Ranking eight arrangements of BeLiH⁶⁺ at R = 1 bohr

Two electrons move in the continuum around fixed charges Z = 4, 3 and 1. In atomic units Ĥ is the sum of h = −∇²/2 − ΣZ/r for each electron and the Coulomb energies among the electrons and among the centres. With R = 1, the shapes are:
(a) Be, Li and H lie on a line in that order, with spacings R and 2R (C∞v)
(b) Li and H are each a distance R from Be, at an angle of 90° (Cs)
(c) Be and Li are each a distance R from H, at an angle of 90° (Cs)
(d) Be and H are each a distance R from Li, at an angle of 90° (Cs)
(e) Li and H are each a distance R from Be, at an angle of 120° (Cs)
(f) Be and Li are each a distance R from H, at an angle of 120° (Cs)
(g) Be and H are each a distance R from Li, at an angle of 120° (Cs)
(h) Be, Li and H form an equilateral triangle of side R (Cs)
How are their lowest singlets and triplets ordered?

Bounds are rounded outwards (lower ones down, upper ones up). Widths come from the printed bounds.

Each shape's own Coulomb energy, and certified bounds on its lowest one-electron levels, are:

shape | centres' energy | lower bounds on the levels of h
(a) | 12/1 + 3/2 + 4/3 ≈ 14.833 | 1σ −11.508, 2σ −8.523, 1π −4.918
(b) | 4/1 + 12/1 + 3/1.4142 ≈ 18.121 | 1a′ −12.162, 2a′ −8.801, 3a′ −5.810
(c) | 3/1 + 4/1 + 12/1.4142 ≈ 15.485 | 1a′ −11.192, 2a′ −8.407, 3a′ −5.482
(d) | 3/1 + 12/1 + 4/1.4142 ≈ 17.828 | 1a′ −11.913, 2a′ −9.027, 3a′ −5.619
(e) | 4/1 + 12/1 + 3/1.732 ≈ 17.732 | 1a′ −12.123, 2a′ −8.695, 3a′ −5.593
(f) | 3/1 + 4/1 + 12/1.732 ≈ 13.928 | 1a′ −10.782, 2a′ −7.951, 3a′ −5.363
(g) | 3/1 + 12/1 + 4/1.732 ≈ 17.309 | 1a′ −11.783, 2a′ −9.000, 3a′ −5.357
(h) | 3/1 + 4/1 + 12/1 = 19 | 1a′ −12.207, 2a′ −9.063, 3a′ −5.956

The electrons' repulsion is positive, so filling those levels gives a lower bound, called bare. Bazley's bound restores part of the repulsion, by the Cauchy–Schwarz inequality 1/r₁₂ ≥ (Q r₁₂ Q)⁻¹ on a set Q of orbital pairs. Correlated Gaussians give the upper bound. If that lies below Bazley's bound ρ on the next level of the same symmetry (or a later one, if several are treated together), their residual, weighted by the inverse kinetic energy, gives a third lower bound (Temple and Lehmann). The lowest singlet has no node and so is totally symmetric, while for other spins the lower bounds are taken over every symmetry and Gaussians are tried in the likeliest. The leading configurations' weights are uncertified. Energies below include the centres' own, unrounded. Each enclosure's width is divided by the difference between the table's highest and lowest upper bounds, and braces group overlapping enclosures.

singlet | lowest found | bare | Bazley | best enclosure | width
(a) | ¹Σ⁺ (1σ)² 94% | −8.183 | −6.246 | [−6.0842684, −6.0842222] | 0.0017%
(b) | ¹A′ (1a′)² 95% | −6.203 | −4.202 | [−4.020046, −4.019915] | 0.0047%
(c) | ¹A′ (1a′)² 94% | −6.899 | −4.855 | [−4.664361, −4.664174] | 0.0067%
(d) | ¹A′ (1a′)² 94% | −5.998 | −4.086 | [−3.927393, −3.927248] | 0.0052%
(e) | ¹A′ (1a′)² 96% | −6.514 | −4.497 | [−4.325270, −4.325150] | 0.0043%
(f) | ¹A′ (1a′)² 95% | −7.636 | −5.562 | [−5.335403, −5.335263] | 0.0050%
(g) | ¹A′ (1a′)² 93% | −6.257 | −4.358 | [−4.199422, −4.199287] | 0.0048%
(h) | ¹A′ (1a′)² 95% | −5.414 | −3.467 | [−3.299406, −3.299246] | 0.0057%

So (a) < (f) < (c) < (e) < (g) < (b) < (d) < (h), with (a) the lowest of these by at least 0.7488192. Of 28 comparisons with the upper bounds, the bare bounds settle 2, Bazley's 25 and the best 28. Without the centres' energy the order is (h) < (b) < (e) < (d) < (g) < (a) < (c) < (f).

triplet | lowest found | bare | Bazley | best enclosure | width
(a) | ³Σ⁺ 1σ 2σ over 99% | −5.198 | −4.209 | [−4.1936204, −4.1935827] | 0.0013%
(b) | ³A′ 1a′ 2a′ over 99% | −2.842 | −1.840 | [−1.808362, −1.808236] | 0.0043%
(c) | ³A′ 1a′ 2a′ over 99% | −4.114 | −3.347 | [−3.335025, −3.334922] | 0.0035%
(d) | ³A′ 1a′ 2a′ over 99% | −3.112 | −2.122 | [−2.098793, −2.098673] | 0.0041%
(e) | ³A′ 1a′ 2a′ over 99% | −3.086 | −2.088 | [−2.067873, −2.067758] | 0.0039%
(f) | ³A′ 1a′ 2a′ over 99% | −4.805 | −4.173 | [−4.1505813, −4.1504872] | 0.0032%
(g) | ³A′ 1a′ 2a′ over 99% | −3.474 | −2.494 | [−2.470841, −2.470736] | 0.0036%
(h) | ³A′ 1a′ 2a′ over 99% | −2.270 | −1.263 | [−1.238177, −1.238044] | 0.0045%

So (a) < (f) < (c) < (g) < (d) < (e) < (b) < (h), with (a) the lowest of these by at least 0.0430014. Of 28 comparisons with the upper bounds, the bare bounds settle 17, Bazley's 28 and the best 28. Without the centres' energy the order is (h) < (b) < (d) < (e) < (g) < (a) < (c) < (f).